Order of two Bloch levels at k = (1/2, 1/2, 0) in a body-centred tetragonal lattice with space group I4mm

A particle in the infinite continuum has H = −∇² + V, with

V = −0.2 C₁ + 0.1 C₂
C₁ = sin 2z
C₂ = cos x sin z + cos y sin z

The coordinates are the phases bᵢ·r of the conventional cell's reciprocal basis, so ∇² = ∂x² + ∂y² + 0.25∂z², with energies in units of ħ²b₁²/2m. Reciprocal vectors G = (h, j, l) have integer entries with h + j + l even, and |G|² = h² + j² + 0.25l².

At Bloch vector k = (1/2, 1/2, 0), sector A is odd under (x, y, z) → (−y, −x, z) and (−x, −y, z). Sector B is even under (−y, −x, z) and (−x, −y, z). Bound their lowest levels, E_A and E_B, and Δ = E_B − E_A.

Bounds are rounded outwards (lower ones down, upper ones up). Percentages, and bounds on Δ for this V, come from the printed numbers.

Term by term V ≥ −(0.2×1 + 0.1×2) = −0.4, and subdividing the cell proves V ≥ v = −0.353.

Sector A has symmetrized waves of kinetic energy 0.5, 1.5, 1.5, …, of which six are needed.

function | kinetic energy t | mean square
f₁ = sin(x/2 + y/2) | 0.5 | 1/2
f₂ = sin(x/2 + y/2) sin 2z | 1.5 | 1/4
f₃ = sin(3x/2 + y/2) sin z + sin(x/2 + 3y/2) sin z | 2.75 | 1/2
f₄ = sin(3x/2 + y/2) cos z + sin(x/2 + 3y/2) cos z | 2.75 | 1/2
f₅ = sin(x/2 + y/2) cos 4z | 4.5 | 1/4
f₆ = sin(3x/2 + y/2) cos 3z + sin(x/2 + 3y/2) cos 3z | 4.75 | 1/2

C₁f₁ = f₂
C₂f₁ = (1/2) f₃
Vf₁ = −0.2 f₂ + 0.05 f₃
C₁f₂ = (1/2) f₁ − (1/2) f₅
C₂f₂ = (1/4) f₄ − (1/4) f₆
Vf₂ = −0.1 f₁ + 0.025 f₄ + 0.1 f₅ − 0.025 f₆

So f₁ has energy θ = 0.5, and squared couplings (after normalization) w₂ = 0.2²/2 = 0.02 and w₃ = 0.05² = 0.0025. Orthogonal to f₁ and f₂, H ≥ t + v ≥ 1.5 − 0.353 = 1.147. So E = 0.479 is a lower bound if the Schur complement of H − E on f₁ and f₂ is nonnegative. Each other function lowers that by at most the product of its couplings over t + v − E, which leaves 1/2 × [[a, b], [b, c]], with
a = 0.021 − 0.0025/1.918 ≥ 0.01969
c = 0.5105 − 0.000625/1.918 − 0.005/3.668 − 0.000625/3.918 ≥ 0.50865
b = −0.1
As a > 0 and ac ≥ b², E_A ≥ 0.479. From above, f₁ + u f₂ has energy (0.5 − 0.2 u + 0.75 u²)/(1 + 0.5 u²), and u = 0.2 gives E_A ≤ 0.4804.

Sector B starts at t = 0.5, 0.75, 0.75, …, of which nine are needed.

function | t | mean square
g₁ = cos(x/2 + y/2) | 0.5 | 1/2
g₂ = cos(x/2 − y/2) cos z | 0.75 | 1/4
g₃ = cos(x/2 − y/2) sin z | 0.75 | 1/4
g₄ = cos(x/2 + y/2) cos 2z | 1.5 | 1/4
g₅ = cos(x/2 + y/2) sin 2z | 1.5 | 1/4
g₆ = cos(3x/2 − y/2) + cos(x/2 − 3y/2) | 2.5 | 1
g₇ = cos(3x/2 + y/2) sin z + cos(x/2 + 3y/2) sin z | 2.75 | 1/2
g₈ = cos(x/2 − y/2) cos 3z | 2.75 | 1/4
g₉ = cos(3x/2 − y/2) cos 2z + cos(x/2 − 3y/2) cos 2z | 3.5 | 1/2

C₁g₁ = g₅
C₂g₁ = g₃ + (1/2) g₇
Vg₁ = 0.1 g₃ − 0.2 g₅ + 0.05 g₇
C₁g₃ = (1/2) g₂ − (1/2) g₈
C₂g₃ = (1/2) g₁ − (1/2) g₄ + (1/4) g₆ − (1/4) g₉
Vg₃ = 0.05 g₁ − 0.1 g₂ − 0.05 g₄ + 0.025 g₆ + 0.1 g₈ − 0.025 g₉

Here θ = 0.5, and w₃ = 0.1²/2 = 0.005, w₅ = 0.2²/2 = 0.02 and w₇ = 0.05² = 0.0025. Keeping g₁ and g₃, with E = 0.366 below 0.75 − 0.353:
a = 0.134 − 0.02/0.781 − 0.0025/2.031 ≥ 0.1071
c = 0.192 − 0.005/0.031 − 0.00125/0.781 − 0.00125/1.781 − 0.005/2.031 − 0.000625/2.781 ≥ 0.0257
b = 0.05
As a > 0 and ac ≥ b², E_B ≥ 0.366. From above, g₁ + u g₃ has energy (0.5 + 0.1 u + 0.375 u²)/(1 + 0.5 u²), and u = −0.37 gives E_B ≤ 0.482.

So far −0.1144 ≤ Δ ≤ 0.003, which leaves the order open. Now let P project on a sector's n functions of least kinetic energy, listed above or not. Ritz's upper bound ignores the rest. Schur's lower bound keeps the couplings to them, but lowers V to −0.353 among them. Aronszajn's lowers W = V + 0.353 ≥ 0 to WP(PWP)⁻¹PW, and also bounds the second level, which Temple's inequality needs.

sector | n | Ritz (upper) | Schur | Aronszajn | Temple | (upper − best lower)/splitting | time
A | 1 | 0.500 | 0.469 | 0.471 | 0.465 | 135% | 4 ms
A | 3 | 0.4804 | 0.4790 | 0.4790 | 0.4777 | 6.5% | 3 ms
A | 8 | 0.479282 | 0.479216 | 0.479217 | 0.479044 | 0.30% | 5 ms
A | 18 | 0.47922244 | 0.47922236 | 0.47922236 | 0.47922191 | 0.00037% | 4 ms
B | 1 | 0.50 | 0.35 | 0.36 | no bound | 652% | 4 ms
B | 3 | 0.479 | 0.448 | 0.451 | 0.347 | 130% | 4 ms
B | 10 | 0.45786 | 0.45774 | 0.45774 | 0.45594 | 0.56% | 4 ms
B | 24 | 0.45775440 | 0.45775378 | 0.45775379 | 0.45773579 | 0.0028% | 6 ms
B | 53 | 0.45775382 | 0.45775381 | 0.45775381 | 0.45775381 | 4.7×10⁻⁵% | 8 ms

Hence −0.02146863 ≤ Δ ≤ −0.02146854, and B is lower. Among all the levels at this k (uncertified), E_A is band 2 and E_B is band 1.

First-order perturbation theory gives Δ = 0, missing the splitting. Second order gives 0.5 − 0.02/1 − 0.0025/2.25 ≈ 0.478889 for A, which is provably too low, by about 1.6% of |Δ|. For B it gives 0.5 − 0.005/0.25 − 0.02/1 − 0.0025/2.25 ≈ 0.458889, which is provably too high, by about 5.3% of |Δ|.

With λV in place of V, the two unrounded second-order sums predict Δ ≈ −0.02 λ².

λ | predicted | certified Δ
−1 | −0.0200 | [−0.0215, −0.0214]
0.25 | −0.00125 | [−0.00126, −0.00125]
0.5 | −0.00500 | [−0.00513, −0.00512]
1 | −0.0200 | [−0.0215, −0.0214]
2 | −0.0800 | [−0.0845, −0.0844]
4 | −0.320 | [−0.244, −0.243]